The second G° level of four bosons on a centre of charge 10, by projecting the repulsion

Four identical spinless bosons of unit mass and charge −1 move around a fixed charge Z = 10. In the continuum and in atomic units, H = Σᵢ(pᵢ²/2 − 10/rᵢ) + Σᵢ<ⱼ 1/rᵢⱼ. The sector G° has L = 4 and odd parity, with multiplets at E₁ ≤ E₂ ≤ …. Enclose E₂.

Bounds and ranges are rounded outwards (lower ends down, upper ends up), with levels without repulsion and the blocks' levels rounded down. The shares kept and each step's gap come from the printed numbers.

Without repulsion the orbitals lie at −50/n², and G° begins with 1s²2p5g at −114.5; 1s²2p6g at −113.889; 1s²2p7g at −113.521. So E₂ ≥ −113.889. As Z → ∞ the second level becomes 1s²2p6g. The hydrogenic Slater integrals of 1s²2p6g, in units of Z, are F⁰ = 5/8 for 1s²; F⁰ = 59/243, G¹ = 112/2187 for 1s2p; F⁰ = 0.02778, G⁴ = 1.071×10⁻⁷ for 1s6g; F⁰ = 0.02777, F² = 0.001510, G³ = 1.174×10⁻⁴, G⁵ = 8.265×10⁻⁵ for 2p6g.

For a projector P on pair functions, Cauchy–Schwarz gives 1/r₁₂ ≥ P(P r₁₂ P)⁻¹P (Bazley). With a single function this replaces ⟨1/r₁₂⟩ by 1/⟨r₁₂⟩. At Z = 10 the six pairs of 1s²2p6g G° are:
pair | number | ⟨1/r₁₂⟩ | ⟨r₁₂⟩ | share kept
1s² S | 1 | F⁰ = 6.250 | 0.2188 | 73%
1s2p P° | 2 | F⁰ + G¹/3 = 2.599 | 0.5108 | 75%
1s6g G | 2 | F⁰ + G⁴/9 = 0.2778 | 4.403 | 82%
2p6g G° | 1 | F⁰ − F²/5 − G³/21 + G⁵/33 = 0.2746 | 4.433 | 82%
Summed over pairs, that keeps 9.17 of a repulsion of 12.3.

Let P cover all pairs from 1s, 2p, 5g–6g, so that a boson outside this set feels no repulsion. Lower all omitted orbitals of each l to the first of them, written for instance ≥7g (Fox). This comparison Hamiltonian splits into blocks. The inner block, with all four in the set, has 43 states, starting at −104.982 and −104.553. The others have infinitely degenerate levels. Here are the lowest few, one for each symmetry of the core, which is named by its largest component:
1s²2p P° + ≥7g: −103.997 − 50/49 ≥ −105.018
1s² S + ≥3d, ≥4f: −95.412 − 50/9 − 50/16 ≥ −104.093
1s²5g G + ≥3p: −96.696 − 50/9 ≥ −102.252
The first undercuts −104.553, so E₂ ≥ −105.018.

Next we add hydrogenic shells or compact orbitals r^(l+j) exp(−20r), j = 0, 1, …, whose one-boson levels are also replaced by lower bounds. Compact (1,1) means one s and one p in all. At each step E₂ lies above the lesser of the two block columns, and below full CI in the same orbitals, all verified in interval arithmetic. Gaps are relative to 11.457, the best CI energy's rise above −113.889, and times leave out the integrals and the other moves.
step | added | states | inner block's second level | lowest other block | CI | gap | seconds | other moves tried, and their gaps
1 | 1s, 2p, 5g–6g | 43 | −104.553 | P° + ≥7g at −105.018 | −101.437 | 31% | 0.07 | –
2 | compact (1,1) | 120 | −103.420 | P° + ≥7g at −103.884 | −101.549 | 20% | 0.03 | 7g–8g: 26%
3 | 7g–8g | 672 | −103.546 | P° + ≥9g at −103.481 | −101.848 | 15% | 0.09 | compact (2,2,1): 15%
4 | compact (2,2,1) | 1765 | −103.115 | P° + ≥9g at −103.049 | −102.017 | 9.6% | 0.2 | 3p, 9g: 10%
5 | 3p, 9g | 4080 | −102.989 | P° + ≥10g at −102.805 | −102.332 | 5.7% | 0.5 | compact (3,3,2,1): 6.5%
6 | compact (3,3,2,1) | 11639 | −102.791 | S + ≥3d, ≥4f at −102.728 | −102.395 | 3.5% | 1.1 | 4p, 10g: 5.1%
7 | compact (5,4,3,2) | 27322 | −102.693 | S + ≥3d, ≥4f at −102.696 | −102.431 | 2.3% | 2.7 | 4p, 10g: 3.0%
8 | 3d | 33956 | −102.687 | P° + ≥10g at −102.502 | −102.432 | 2.2% | 12 | –
Step 3 moves the limiting block's ≥7g to ≥9g, worth 50(1/49 − 1/81) = 0.403, and the bound, now set by the inner block, gains 0.338. Step 8 moves the limiting block's ≥3d to ≥4d, worth 50(1/9 − 1/16) = 2.43, and the bound, now set by the inner block, gains 0.009. Thus −102.687 ≤ E₂ ≤ −102.432, from step 8.

These diagnostics are uncertified, and use unrounded values. The last CI state's repulsion of 10.6 comes mainly from the pair symmetries below. The fourth column is the share that the projection misses in each step's own CI state. The last is how far the second inner level, whichever state that then is, falls if this symmetry's repulsion is dropped.
symmetry | pairs | repulsion | missed at steps 1–8 | fall
S | 1.00 | 5.94 | 27%, 6.5%, 6.5%, 3.2%, 3.2%, 2.3%, 1.8%, 1.8% | 5.99
P° | 2.00 | 4.08 | 25%, 15%, 15%, 7.1%, 4.4%, 2.1%, 1.3%, 1.2% | 4.51
G | 2.00 | 0.389 | 15%, 15%, 0.22%, 0.23%, 0.23%, 0.23%, 0.23%, 0.23% | 0.451
G° | 1.00 | 0.193 | 15%, 15%, 0.61%, 0.62%, 0.86%, 0.85%, 0.83%, 0.83% | 0.207
In all 0.16 is missed, 68% of it in S pairs, against a last gap of 0.255. Traces aside, the CI state (in brackets, the inner block's) has 2.000 (2.000) s, 1.000 (1.000) p and 1.000 (1.000) g bosons, and in unscreened orbitals it includes 51% (49%) 1s²2p7g, 29% (30%) 1s²2p6g, 12% (12%) 1s²2p5g and 3.4% (2.4%) 1s²3p7g.

A core with L = 0 and even parity can't couple with a free boson to G°. The G° continuum starts at the lowest P° level of three bosons, which a separate calculation puts in [−101.81, −101.80]. So E₂ is bound by 0.62 to 0.89. Step 8's other eigenvalues put E₁ in [−102.989, −102.733]. With the inner block's next level in place of its second, the best step gives only E₃ ≥ −102.505, which proves no gap above E₂.

Beyond first order, Δ = E₂ + (41/36)Z² − 1.22776Z lies in [−1.076, −0.820]. Projection and CI at other charges give:
Z = 6 (1s, 2p–3p, 3d–4d, 5g–11g + 14 compact): E₂ in [−34.591, −34.473], Δ in [−0.958, −0.839]
Z = 18 (1s, 2p–4p, 5g–9g + 14 compact): E₂ in [−348.164, −347.727], Δ in [−1.264, −0.826]